A renormalized lower bound for a spin-½ chain with XX and XZ terms

Each site n ∈ ℤ has a spin ½, with Pauli matrices Xₙ, Yₙ, Zₙ, and

H = Σₙ [XₙXₙ₊₁ + XₙZₙ₊₁].

Bound the ground-state energy per site, e, by consistent marginals that a matrix-product tensor compresses.

Bounds are rounded outwards (lower ones down, upper ones up). Gaps come from the printed numbers.

Turning every second spin by π about y makes the summand −XₙXₙ₊₁ − XₙZₙ₊₁, and all below is in that frame. Take the matrix-product state with A(↑) = [[15, −2], [2, −1]] and A(↓) = [[10, 3], [−3, 0]]. On the entries 11, 12, 22 of a symmetric M, its transfer map M → ΣAMAᵀ is [[325, 0, 13], [0, −28, 2], [13, −4, 1]], with leading eigenvalue 325.52. Contracting with the left and right fixed points [[0.961, −0.0002], [−0.0002, 0.039]] and [[0.961, 0.0002], [0.0002, 0.039]] (shown rounded) gives ⟨XₙXₙ₊₁⟩ = 0.8348 and ⟨XₙZₙ₊₁⟩ = 0.3811, so e ≤ −1.2159. Bond dimension χ = 16 gives e ≤ −1.216006. The best product state found has −1.207107, which puts the correlation energy at about 0.008899. Gaps to −1.216006, in brackets below, are fractions of that.

Minimizing the energy over density matrices of a window whose left and right marginals agree gives e ≥ −1.415 on 2 sites (22×), −1.2248 on 3 (99%), −1.2248 on 4 (99%), −1.21677 on 5 (8.6%), −1.21677 on 6 (8.6%) and −1.216088 on 7 (0.92%), the last in 3 s.

Beyond six sites, keep only ω = (1⊗W⊗1)ρ(1⊗W⊗1)ᵀ, of side 4χ², where W sends the inner spins to the product of their matrices: ↑↑ → [[221, −28], [28, −3]], ↑↓ → [[156, 45], [23, 6]], ↓↑ → [[156, −23], [−45, 6]], ↓↓ → [[91, 30], [−30, −9]], and so on. If R and L multiply in one more spin's matrix on the right and on the left, the next length's ω′ ⪰ 0 has tr_right ω′ = (1⊗R)ω(1⊗R)ᵀ and tr_left ω′ = (L⊗1)ω(L⊗1)ᵀ. The true state meets all these conditions whatever the tensor, so each entry below is a lower bound on e. A column ends when it stalls, closes the gap or grows costly.

sites | side of ρ | the tensor above | a χ = 3 tensor with energy −1.216006 | a χ = 4 tensor with energy −1.216006
8 | 256 | −1.21612 (1.3%), 0.4 s | −1.216088 (0.92%), 0.7 s | −1.216088 (0.92%), 3 s
12 | 4096 | −1.21612 (1.3%), 0.4 s | −1.216010 (0.045%), 2 s | −1.216009 (0.034%), 14 s
16 | 65536 | −1.21612 (1.3%), 0.6 s | −1.216010 (0.045%), 4 s | not run
24 | 2²⁴ | not run | −1.216010 (0.045%), 5 s | not run

Compression leaves a gap of 0.000003 at best in this table, 27 times smaller than the 0.000082 of seven full sites. A random χ = 2 tensor gives −1.216098 (1.0%) on 12 sites, which beats the tensor above there. Altogether −1.216009 ≤ e ≤ −1.216006. The lower bound comes from the table's entry for 12 sites and χ = 4, and the upper from the state with χ = 16, by separate certificates that are not printed.

uncertified mean, in the turned frame | optimum on 12 sites, χ = 4 | a trial state of large χ
XₙXₙ₊₁ | 0.8346 | 0.8346
XₙZₙ₊₁ | 0.3814 | 0.3814